Two electrons on a 4-sphere, between two solvable couplings

Two electrons on the surface of a 4-sphere in ℝ⁵ have H = −½(∇₁² + ∇₂²) + V, with V = 0.5/r along the chord r, for unit radius. For a radius of 0.5 bohr the energy is E/0.25 hartree. E is the lowest level of symmetry ¹S, whose states are functions of r alone.

Bounds are rounded outwards (lower ones down, upper ones up), and λ's fraction of the way between the solvable couplings is rounded down; a tiny safety margin can shift even round values. Relative errors come from the printed numbers.

Write the state as f(r) times the free state with orbital momenta 0 and 0. On f, H = K + V, and means ⟨…⟩ have the weight r³(4 − r²) on [0, 2]. Here Krᵏ = ¼k(k + 6) rᵏ − k(k + 2) rᵏ⁻². With V = λ/r and ε = E, f = Σcₖrᵏ needs k(k + 2)cₖ = λcₖ₋₁ + [¼(k − 2)(k + 4) − ε]cₖ₋₂, with c₀ = 1.

At λ = 0, f = 1 has ε = 0.

To end at degree 1 the series needs ε = 7/4, and then c₁ = (1/3)λ and c₂ = −7/32 + (1/24)λ². The largest zero of c₂, λ² = 21/4, λ ≈ 2.29129, gives the nodeless ground state f ≈ 1 + 0.7638r.

ε(λ) is concave, being a minimum of linear functions, and λ = 0.5 lies at least 0.21821 of the way from 0 to 2.29129, so ε ≥ 0.21821 × 7/4 ≥ 0.381. The two exact states, used as trial states, give the tangents 0.5 × 0.80000 ≤ 0.4001 and 7/4 − 1.79129 × 0.73389 ≤ 0.4354, whose slopes are their means of 1/r.

At λ = 0.5 itself, take ε = 0.083, the best from a scan, and stop at degree 1, working with exact coefficients and rounding only for display:
f ≈ 1 + (1/6)r
(K + V − 0.083)f ≈ 0.0003333 + 0.2778r.
Both are positive, so Barta gives ε ≥ 0.083.

⟨Krᵏ⟩ = 0 and ⟨r⟩ = 48/35 give ⟨r²⟩ = 2. So Barta's unrounded f has ⟨f²⟩ ≈ 1.5127, mean 0.083 + 0.313380 and variance 0.004019. The second level is 4 at λ = 0, and it rises with λ, so Temple subtracts 0.004019/(4 − 0.396380).

Against the estimate ε ≈ 0.39541679 from 14 powers:
method | ε | relative error
chord | ≥ 0.381 | 3.6%
series of degree 1 | ≥ 0.083 | 79%
Temple | ≥ 0.39526 | 0.040%
better tangent | ≤ 0.4001 | 1.2%
mean of Barta's f | ≤ 0.39638 | 0.24%
Hence 0.39526 ≤ E ≤ 0.39638.